Frustrated array of π junctions on the trellis lattice: moment bootstrap

On the infinite trellis lattice (the 3.3.3.4.4 tiling, of ladders joined by zigzag bonds), each site has a phase θ and an integer charge n = −i∂/∂θ. A site has 2 leg bonds, 1 rung bond and 2 zigzag bonds. With θ_ij = θ_i − θ_j,
H = ½ Σ n_i² + (2/3) Σ_leg cos θ_ij + (4/3) Σ_rung cos θ_ij + (4/3) Σ_zigzag cos θ_ij.
Bound the ground-state energy per site, e.

Bounds and proved ranges are rounded outwards (lower ends down, upper ends up). Gaps come from the rounded bounds.

A first lower bound is an uncertainty relation. Let C + iS = −(2/3) Σ_leg exp i(θ − θ_j) − (4/3) exp i(θ − θ_rung) − (4/3) Σ_zigzag exp i(θ − θ_j) around a site, so that C² + S² ≤ 256/9. For A = n − i(0.3)S, A†A ≥ 0 reads n² ≥ 0.3C − 0.09S². A site's energy is at least ½n² − ½C ≥ 0.045C² − 0.35C − 1.28, so e ≥ −1.961.

Trial states give the upper bounds −0.693 from a mean-field product with |⟨exp iθ⟩| = 0.84; −0.715 from a product of clusters of 4 sites.

The bootstrap works with the moments of a large periodic lattice's ground state, which stays a ground state when averaged over the space group, complex conjugation, the global phase and (θ, n) → (−θ, −n). Let 1 be a neighbour of site 0 across a leg bond, 2 be a neighbour across a rung bond and 3 be a neighbour across a zigzag bond, with a prime for another such neighbour, and average over the choices. Products are Weyl-ordered. Then
e = ½⟨n²⟩ + (2/3)⟨cos(θ₀ − θ₁)⟩ + (2/3)⟨cos(θ₀ − θ₂)⟩ + (4/3)⟨cos(θ₀ − θ₃)⟩.
Minimizing this under constraints that the ground state obeys gives a lower bound. For any operators O, the matrix ⟨O†O′⟩ is positive (positivity), and ⟨[H, O]⟩ = 0 (stationarity). As no O can lower the energy, the matrix G(O, O′) = ½⟨O†[H, O′] + O′†[H, O]⟩ is positive too (stability). For example,
⟨[H, n₀ exp i(θ₀ − θ₁)]⟩ = 1/3 + (1/3)⟨cos(θ₁ − θ₁′)⟩ + (2/3)⟨cos(θ₁ − θ₂)⟩ + (4/3)⟨cos(θ₁ − θ₃)⟩ − ⟨n₀n₁ cos(θ₀ − θ₁)⟩ + ⟨n₀² cos(θ₀ − θ₁)⟩ − (1/3)⟨cos(2θ₀ − 2θ₁)⟩ − (1/3)⟨cos(2θ₀ − θ₁ − θ₁′)⟩ − (2/3)⟨cos(2θ₀ − θ₁ − θ₂)⟩ − (4/3)⟨cos(2θ₀ − θ₁ − θ₃)⟩ = 0
⟨[H, n₀ exp i(θ₀ − θ₂)]⟩ = 2/3 + (2/3)⟨cos(θ₁ − θ₂)⟩ + (4/3)⟨cos(θ₂ − θ₃)⟩ − ⟨n₀n₂ cos(θ₀ − θ₂)⟩ + ⟨n₀² cos(θ₀ − θ₂)⟩ − (2/3)⟨cos(2θ₀ − 2θ₂)⟩ − (2/3)⟨cos(2θ₀ − θ₁ − θ₂)⟩ − (4/3)⟨cos(2θ₀ − θ₂ − θ₃)⟩ = 0
G(n, n) = −(2/3)⟨cos(θ₀ − θ₁)⟩ − (2/3)⟨cos(θ₀ − θ₂)⟩ − (4/3)⟨cos(θ₀ − θ₃)⟩
G(exp(iθ), exp(iθ)) = 1/2
G(n exp(iθ), n exp(iθ)) = 1/8 + (3/2)⟨n²⟩ − (2/3)⟨cos(θ₀ − θ₁)⟩ − (2/3)⟨cos(θ₀ − θ₂)⟩ − (4/3)⟨cos(θ₀ − θ₃)⟩
G(exp(iθ), n exp(iθ)) = 1/4 + ⟨n²⟩

The first rung is positivity for the operators 1, n₀, and n_j and exp ±iθ_0j for the 5 neighbours j of site 0. Later rungs add stationarity and stability, which grow with the moments in use, and these groups of operators (not counting any that the first rung has):
phases (16 operators): exp iθ within two steps
far (44 operators): n and exp iθ_ij on bonds with an end within one step
two-step (40 operators): exp iθ_ik for two-step paths ijk that contain site 0
doubles (70 operators): exp 2iθ_ij on bonds at site 0, and exp ±i(θ_ji + θ_jk) for paths ijk that contain site 0
kicks (32 operators): exp iθ_i times 1, n_i, n_j or exp iθ_ij on the same bonds
currents (20 operators): n_i exp ±iθ_ij there
Each dual certificate is checked in interval arithmetic. Its residual is controlled by a priori bounds from ⟨n²⟩ ≤ 5.4, which holds because e is at most the energy of n = 0.

Each row keeps the earlier constraints. Where there was a choice, the first column shows the gap that each candidate would leave, and the best was taken. Gaps to −0.715 are relative to the best trial state's gain over the state n = 0, which is 0.715.
gap if added | added | moments | largest matrix | e ≥ | gap | seconds (other candidates excluded)
– | first rung | 24 | 17 | −1.094 | 53% | 0.02
phases 53%, far 50%, two-step 41%, doubles 37%, kicks 38%, currents 39%, stationarity 53%, stability 53% | doubles | 484 | 87 | −0.979 | 37% | 0.3
phases 37%, far 33%, two-step 32%, kicks 35%, currents 31%, stationarity 37%, stability 37% | currents | 552 | 107 | −0.938 | 31% | 0.5
phases 31%, far 29%, two-step 28%, kicks 31%, stationarity 31%, stability 31% | two-step | 965 | 147 | −0.916 | 28% | 2
phases 28%, far 27%, kicks 28%, stationarity 28%, stability 28% | far | 1370 | 185 | −0.908 | 27% | 3
phases 27%, kicks 27%, stationarity 27%, stability 27% | stability | 2518 | 185 | −0.906 | 27% | 19
phases 27%, kicks 27%, stationarity 26% | stationarity | 2518 | 185 | −0.903 | 26% | 22
phases 26%, kicks 26% | phases | 2518 | 185 | −0.903 | 26% | 19
– | kicks | 2557 | 185 | −0.903 | 26% | 23
The last rung has 176 stationarity equations. Its gap is 28% without currents, 28% without doubles, 28% without far, 27% without two-step, 27% without stability, 27% without stationarity and still 26% without phases or without kicks.

Some optimal moments of the first and last rungs follow. They are uncertified, and quantities at an optimum use their unrounded values. Extremizing a moment on the last rung, with the energy held below the best trial state's, proves a range for it. A dash marks a first-rung moment that isn't in e, or a range that wasn't calculated.
moment | first rung | last rung | proved range
⟨n²⟩ | 0.47 | 0.68 | 0.42 to 0.84
⟨cos(θ₀ − θ₁)⟩ | −0.39 | −0.35 | −0.72 to 0.53
⟨cos(θ₀ − θ₂)⟩ | −0.75 | −0.76 | −0.77 to −0.43
⟨cos(θ₀ − θ₃)⟩ | −0.426 | −0.381 | –
⟨n₀n₁⟩ | – | −0.048 | –
⟨cos(2θ₀ − 2θ₁)⟩ | – | −0.146 | –
At the last optimum, G(exp(iθ), n exp(iθ))² ≤ G(exp(iθ), exp(iθ)) G(n exp(iθ), n exp(iθ)) reads 0.930² ≤ 0.500 × 2.39. In all, −0.903 ≤ e ≤ −0.715. Fitted to the last rung's moments, the operator A ≈ n₀ + 0.39i Σ_leg sin θ_0j + 0.81i Σ_rung sin θ_0j + 0.57i Σ_zigzag sin θ_0j + 0.085i Σ_leg sin 2θ_0j + 0.15i Σ_rung sin 2θ_0j + 0.09i Σ_zigzag sin 2θ_0j has ⟨A†A⟩ = 0.021 before rounding, against 0.68 for its first term alone, so its square is a nearly tight constraint.

With doubles, currents, two-step, far and stability added, at other Josephson couplings:
factor | e ≥ | trial state's e | ⟨n²⟩
1/4 | −0.101 | −0.041 | 0.03 to 0.44
1/2 | −0.34 | −0.22 | 0.13 to 0.73
2 | −2.22 | −1.84 | 0.59 to 1.85
4 | −5.04 | −4.32 | 0.97 to 3.05